A strict-correlation bound on the ground state of three electrons hopping on 7 sites in a row

A finite lattice model has three spin-polarized electrons, at most one per site. The sites are at A 0, B 1, C 2, D 3, E 4, F 5, G 6. The screened pair energy 100 exp(−r/2)/r is rounded to w = 61, 18, 7, 3, 2, 1 at distances r = 1, 2, 3, 4, 5, 6. An attraction −w to each of B, C and E (−90 on the site itself) gives the rounded site energies v = A −82, B −158, C −169, D −140, E −115, F −71, G −23. With n_i counting the particles on site i, the Hamiltonian is Ĥ = T + Σ v_i n_i + W, where W is the total repulsion and T hops with amplitude −t = −5 along the bonds AB, BC, CD, DE, EF, FG. E₀ is its lowest eigenvalue.

Bounds are rounded outwards (lower ones down, upper ones up). Gaps come from the printed numbers.

The pair energies are
   B  C  D  E  F  G
A 61 18  7  3  2  1
B    61 18  7  3  2
C       61 18  7  3
D          61 18  7
E             61 18
F                61

Upper bounds. Without hopping, the best configuration (list of occupied sites) is BCE, with repulsion 61 + 7 + 18 = 86 and site energy −442, so E₀ ≤ −356. A trial vector from diagonalizing 35 states gives E₀ ≤ −359.33, with ⟨n⟩ = A 0.03, B 0.97, C 0.97, D 0.05, E 0.95, F 0.03, G 0.0002. Gaps are relative to the 3.33 that hopping gains.

Lower bounds. For any potential u, Ĥ = (T + Σ (v_i + u_i) n_i) + (W − Σ u_i n_i). The first part describes free fermions, and is at least the sum of its lowest filled levels, which are rounded down here. The second is classical, and is at least its minimum over the 35 configurations.
1. Take u = 0. The filled levels sum to −171.67 − 156.56 − 140.11 = −468.34. The classical minimum is 15, at ADG. So E₀ ≥ −453.34 (gap 2823%).
2. Take u = −v, which leaves bare hopping. The filled levels sum to −9.24 − 7.08 − 3.83 = −20.15. The classical minimum is 86 − 442 = −356, at BCE. So E₀ ≥ −376.15 (gap 505%).
3. Take the mean field of the trial occupations, Σ_{j≠i} w_ij ⟨n_j⟩, rounded and shifted: u = (56, 45, 56, 111, 5, 45, 0). The filled levels sum to −118.29 − 110.62 − 108.29 = −337.20. The classical minimum is 27 − 212 = −185, at ADF. So E₀ ≥ −522.20 (gap 4891%).
4. Maximize over u, which is Kohn–Sham theory with the strictly correlated functional, and round: u = (32, 79, 106, 90, 43, 12, 0). The filled levels sum to −81.25 − 74.72 − 63.27 = −219.24. The classical minimum is 86 − 228 = −142, at ACD (tied with ACE, BCE, BDF and BDG). So E₀ ≥ −361.24 (gap 57%).

Before u is rounded, mixtures of the free ground states and of the classical minima share one density, A 0.03, B 0.97, C 0.89, D 0.13, E 0.87, F 0.11, G 0.001 (uncertified). The determinant of the filled levels is itself a trial state, with energy at most −357.1. The gap of 1.91 has two sources: the trial vector lies 0.88 above step 4's sum of levels and 1.03 above its classical minimum. Six of the vector's likeliest configurations are
configuration | repulsion W | Σu | W − Σu above its minimum | probability
BCE | 61 + 7 + 18 = 86 | 228 | 0 | 0.895
BCF | 61 + 3 + 7 = 71 | 197 | 16 | 0.026
BDE | 18 + 7 + 61 = 86 | 212 | 16 | 0.026
ACE | 18 + 3 + 18 = 39 | 181 | 0 | 0.025
BCD | 61 + 18 + 61 = 140 | 275 | 7 | 0.023
BDF | 18 + 3 + 18 = 39 | 181 | 0 | 0.0034

Changing the hopping, with u optimized anew and each gap relative to that hopping's gain:
t | E₀ ≥, with u = 0 | E₀ ≥, best u | E₀ ≤ | gap
1 | −452.1 | −356.232 | −356.137 | 69%
3 | −452.5 | −358.01 | −357.22 | 65%
5 | −453.4 | −361.24 | −359.33 | 57%
10 | −457.3 | −373.52 | −368.23 | 43%
30 | −494.8 | −442.18 | −428.21 | 19%
100 | −738.0 | −712.32 | −694.14 | 5.4%